Delsarte–Yudin and Cohn–Woo three-point bounds for 19 particles on the sphere S² with the inverse-cube repulsion 1/r³

N = 19 classical particles lie on the unit sphere in ℝ³, and r is the chord between two. The energy E sums 1/r³ over all 171 pairs, and E₀ is its minimum.

Bounds are rounded outwards (lower ones down, upper ones up). The percentages that pairs and triples leave or close come from the printed bounds.

With t = x·y = 1 − r²/2, a pair has f(t) = 1/(2 − 2t)^(3/2). The zonal polynomials of S² are P₁ = t, P₂ = (3t² − 1)/2, P₃ = (5t³ − 3t)/2, P₄ = (35t⁴ − 30t² + 3)/8, P₅ = (63t⁵ − 70t³ + 15t)/8, P₆ = (231t⁶ − 315t⁴ + 105t² − 5)/16, … By the addition theorem, each structure factor S_k = 1 + (2/19) Σ_pairs P_k(t) is a sum of squares. For h = Σ c_k P_k,
E = 180.5 c₀ − 9.5 h(1) + Σ_pairs (f − h) + 9.5 Σ_(k≥1) c_k S_k,
so E₀ ≥ 180.5 c₀ − 9.5 h(1) if h ≤ f and c₁, c₂, … ≥ 0.

Where should h touch f? The uniform moments are ⟨t^j⟩ = 0, 1/3, 0, 1/5, 0, 1/7, 0, … If S₁ to S_m vanished, a particle's 18 partners would have Σ t^j = 19⟨t^j⟩ − 1 = −1, 16/3, −1, 14/5, −1, 12/7, −1, … up to j = m. Rule m, the Gauss or Radau quadrature for these sums, puts w partners at each root t of a polynomial. As f's derivatives are nonnegative, its Hermite interpolant there is an h ≤ f. Each has c_k ≥ 0, and proves E₀ ≥ 9.5 Σ w f. The last column is the rule's own 1 + Σ w P_(m+1)(t), which no real configuration can make negative. All entries are calculated from the unrounded t and w.
m | polynomial | t (w) | f(t) | lower bound | S_(m+1)
1 | 18t + 1 | −1/18 (18) | 0.3260 | 55.7 | −7.9
2 | (t + 1)(51t − 13) | −1 (4.45), 0.255 (13.55) | 0.1250, 0.5497 | 76.0 | −8.1
3 | 45t² + 6t − 13 | −0.608 (8.82), 0.475 (9.18) | 0.1733, 0.9293 | 95.5 | −4.9
4 | (t + 1)(65t² − 14t − 13) | −1 (1.92), −0.352 (8.92), 0.568 (7.16) | 0.1250, 0.2248, 1.244 | 105.91 | −4.3
5 | 50t³ + 15t² − 24t − 3 | −0.804 (4.6), −0.120 (7.62), 0.624 (5.79) | 0.1459, 0.2984, 1.532 | 112.16 | −1.9
6 | (t + 1)(245t³ + 15t² − 105t − 3) | −1 (0.89), −0.672 (4.98), −0.029 (6.77), 0.639 (5.36) | 0.1250, 0.1635, 0.3390, 1.631 | 113.69 | 0.95
At m = 7, 105t⁴ + 140t³ − 30t² − 60t − 3 has a root outside (−1, 1). Rule 6 has S₈ = 6.8, S₉ = −0.86, S₁₀ = −0.66, S₁₁ = 0.30, S₁₂ = 1.0. Imposing S_k ≥ 0 up to k = 22 gives 113.94.

For an explicit h of degree 5, round the nodes to −0.8, −0.8, −0.1, −0.1, 0.6, 0.6 (doubled where h is tangent). Calculated unrounded and shown to 4 decimals, f's divided differences are
order 0: 0.1464, 0.1464, 0.3065, 0.3065, 1.3975, 1.3975
order 1: 0.122, 0.2286, 0.4179, 1.5587, 5.2408
order 2: 0.1524, 0.2704, 1.6297, 5.2601
order 3: 0.1686, 0.971, 5.1863
order 4: 0.5731, 3.0109
order 5: 1.7413
h = 0.1464 + 0.122(t + 0.8) + 0.1524(t + 0.8)² + 0.1686(t + 0.8)²(t + 0.1) + 0.5731(t + 0.8)²(t + 0.1)² + 1.7413(t + 0.8)²(t + 0.1)²(t − 0.6)
= 0.3493 + 0.4439t + 0.2322t² + 1.0087t³ + 2.6627t⁴ + 1.7413t⁵
= 0.9592 + 1.7953 P₁ + 1.6763 P₂ + 1.1774 P₃ + 0.6086 P₄ + 0.2211 P₅.
Here f − h = (t + 0.8)²(t + 0.1)²(t − 0.6)² f⁽⁶⁾(ξ)/720 ≥ 0, h(1) = 6.438 and E₀ ≥ 111.9.

Could real particles follow rule 6? Call its shells A, B, C, D. The polynomials ℓ_a = Σ ℓ_ak P_k that are 1 on shell a and 0 on the others are −0.0156 − 0.3281 P₁ − 0.0781 P₂ − 0.7656 P₃, 0.403 − 0.1045 P₁ + 0.9377 P₂ + 1.4453 P₃, 0.2043 − 0.4869 P₁ − 1.6495 P₂ − 0.9584 P₃, 0.4083 + 0.9195 P₁ + 0.7899 P₂ + 0.2787 P₃. Sums of their products would be uniform averages, so a pair in shell c, at t, would carry 19 Σ ℓ_ak ℓ_bk P_k(t)/n_k − ℓ_a(1)δ_bc − ℓ_b(1)δ_ac triangles with the other sides a and b, where n_k = 1, 3, 5, 7 counts harmonics. The table uses the unrounded t and ℓ, and takes each triangle on one of its sides.
ab on c | Gram determinant | count
AA on A | −4 | 0.13
AB on A | −2.795 | −0.293
AC on A | −1.058 | 0.316
AD on A | −0.13 | −0.262
BB on A | −1.806 | 0.689
BC on A | −0.491 | −0.876
BD on A | −0.001 | 5.457
CC on A | −0.003 | 7.138
CD on A | −0.373 | 0.194
DD on A | −1.634 | −0.027
BB on B | −0.961 | −0.317
BC on B | 0.07 | 2.259
BD on B | 0.266 | 1.911
CC on B | 0.546 | 2.239
CD on B | 0.164 | 2.432
DD on B | −0.818 | 0.042
CC on C | 0.998 | 1.48
CD on C | 0.591 | 1.708
DD on C | 0.159 | 1.841
DD on D | 0.297 | 2.001
The count is negative for AB on A, AD on A, BC on A, DD on A and BB on B. The count is positive, although a negative determinant forbids the triangle, for AA on A, AC on A, BB on A, BD on A, CC on A, CD on A and DD on B.

For three distinct particles x, y, z let u = x·y, v = x·z, p = y·z − uv and q = (1 − u²)(1 − v²). The zonal polynomials of the azimuths about x become Q₀ = 1, Q₁ = p, Q₂ = 2p² − q, Q₃ = 4p³ − 3pq, Q₄ = 8p⁴ − 8p²q + q², Q₅ = 16p⁵ − 20p³q + 5pq², … Averaged over triples, M_k[i, j] = 17⟨u^i v^j Q_k⟩ + ⟨u^(i+j) (1 − u²)^k⟩ is positive semidefinite, by the same addition theorem, and the Gram determinant requires q ≥ p². A semidefinite program adds this up to total degree D, and interval arithmetic verifies its bound.
D | moments | nearest shells t (w) with w > 0.06, uncertified | lower bound | seconds
12 | 101 | …, −0.67 (4.2), −0.16 (3.2), 0.06 (4), 0.63 (0.5), 0.64 (4.8) | no gain | 0.9
14 | 146 | …, −0.19 (2.3), 0.02 (4.5), 0.28 (0.3), 0.62 (2.5), 0.66 (2.7) | 114.23 | 3.4
16 | 203 | …, −0.16 (3.2), 0.07 (3.7), 0.44 (0.4), 0.64 (4.3), 0.69 (0.7) | 114.518 | 9.1

The best of 1000 numerical descents has, numerically, the point group C2, 10 kinds of site and the Delaunay coordinations 5 (×12), 6 (×7), with t from −0.996 to 0.702. Its verified energy gives 114.518 ≤ E₀ ≤ 115.471. Pairs alone leave 1.3% of the upper bound. Triples close 0% of that at D = 12, 18.9% at D = 14 and 37.8% at D = 16, leaving 0.83%.

At D = 16 the gain over pairs (uncertified) falls to 24% without M₁, 47% without M₂, 39% without M₃, 77% without M₄ and 71% without M₅. It stays above 95% without any one of q ≥ p² and M₀. These tests don't cover the other constraints. S₁ to S₁₀ are 0, 0.0025, 0.00017, 0.0026, 0.00030, 0.096, 1.7, 4.6, 0.44, 0 in the relaxed optimum (where 0 means under 10⁻⁴) and 2.1×10⁻⁷, 0.0034, 0.0048, 0.014, 0.015, 0.16, 1.9, 3.8, 0.67, 0.14 in the trial. On the trial, the certificate's slack comes from penalized triangles (62%), M₁ (11%), M₂ (7%), M₀ (6%) and smaller terms (14%). No pair's slack can exceed the gap, so interval bounds on it show that a ground state has every r ≥ 0.47.